Certified correlations of the spin-(3/2, ½, ½, 3/2) Heisenberg dimer–plaquette chain

Each cell n ∈ ℤ has spins aₙ, bₙ, cₙ and dₙ of lengths 3/2, ½, ½ and 3/2 (ħ = 1), and

H = Σₙ [aₙ·bₙ + aₙ·cₙ + bₙ·dₙ + cₙ·dₙ + 0.5 bₙ·cₙ + 1.5 dₙ·aₙ₊₁].

Bound the mean of O = aₙ·bₙ, averaged over n, in every ground state, and then other correlations.

Bounds, including those on probabilities, are rounded outwards (lower ones down, upper ones up). Widths and probabilities come from the printed bounds.

The spectrum of O runs from −1.25 to 0.75. A matrix-product state of bond dimension χ = 48 has energy at most U = −8.2672 per cell. A ground state of H is a trial state for H + tΣₙO, so if that operator's energy is at least L(t), then t⟨O⟩ ≥ L(t) − U.

For t = −1, that operator is the sum of the translates of

K = a₁·c₁ + b₁·d₁ + c₁·d₁ + 0.5 b₁·c₁ + 1.5 d₁·a₂.

The lowest sectors of K begin at −7.8382 for total spin ½, −7.646 for 3/2 and −6.424 for 5/2. So ⟨O⟩ ≤ (−7.839 + 8.2672)/(−1) ≤ −0.428.

Averaged over translations, any state's density matrix on the consecutive sites a₁, b₁, c₁, d₁, a₂, b₂, c₂, d₂ (written a₁…d₂) has equal marginals on its first and last four spins. Minimizing the energy over all such matrices, at round values of t picked with hindsight from the optimization below, gives:

t | L(t) | ⟨O⟩
−2 | −7.654 | ≤ −0.306
−1 | −7.661 | ≤ −0.606
−0.5 | −8.010 | ≤ −0.514
1 | −9.462 | ≥ −1.195
2 | −10.581 | ≥ −1.157
5 | −14.156 | ≥ −1.178

With t optimized for each side, and shown rounded, the interval closes as follows. Each row rests on separate certificates, which are not printed. At infinite t, H drops out, which leaves a bound on O alone, such as an end of its spectrum. Widths are fractions of the operator's spectral range.

best cluster tried of each length, by L(0) | L(0) | best t (lower, upper) | ⟨O⟩ | width | time
a₁…a₂ | −8.872 | ∞, −1.18 | −1.25 to −0.492 | 38% | 0.1 s
d₁…a₃ | −8.446 | 2.19, −0.873 | −1.164 to −0.581 | 29% | 0.5 s
c₁…a₃ | −8.445 | 2.16, −0.907 | −1.157 to −0.589 | 28% | 0.6 s
a₁…d₂ | −8.445 | 2.15, −0.948 | −1.157 to −0.607 | 28% | 2 s

Without any U, a₁…d₂ allows −1.25 to 0.75; with U = −6.24999 (χ = 1), −1.25 to 0.644; with U = −7.638 (χ = 2), −1.25 to −0.085; with U = −8.153 (χ = 4), −1.198 to −0.498.

The same method bounds other means. The last two columns, from the density matrix that gives L(0) and from the trial state, are uncertified.

operator | spectral range | proved on a₁…d₂ | width | at L(0) | trial state
aₙ·bₙ | 2 | −1.157 to −0.607 | 28% | −0.933 | −0.898
bₙ·cₙ | 1 | 0.177 to 0.25 | 7.3% | 0.250 | 0.250
dₙ·aₙ₊₁ | 6 | −3.428 to −2.957 | 7.9% | −3.224 | −3.199
(dₙ·aₙ₊₁)² | 13.5 | 9.496 to 12.022 | 19% | 10.840 | 10.665
cₙ·aₙ₊₁ | 2 | 0.427 to 0.75 | 16% | 0.684 | 0.625
aₙ·dₙ | 6 | 0.944 to 2.162 | 20% | 1.724 | 1.441
cₙ·bₙ₊₁ | 1 | −0.425 to −0.015 | 41% | −0.251 | −0.182
aₙ·aₙ₊₁ | 6 | −2.519 to −0.757 | 29% | −1.752 | −1.278
aₙ·bₙ₊₁ | 2 | 0.140 to 0.75 | 31% | 0.684 | 0.358

These averages over n have consequences. The spins aₙ and bₙ add up to 1 with mean probability 67.8 to 95.4%. The term 0.5 bₙ·cₙ has a positive mean energy, at least 0.088. The spins dₙ and aₙ₊₁ are entangled for at least some n, as −2.957 < −2.25, the limit for separable states.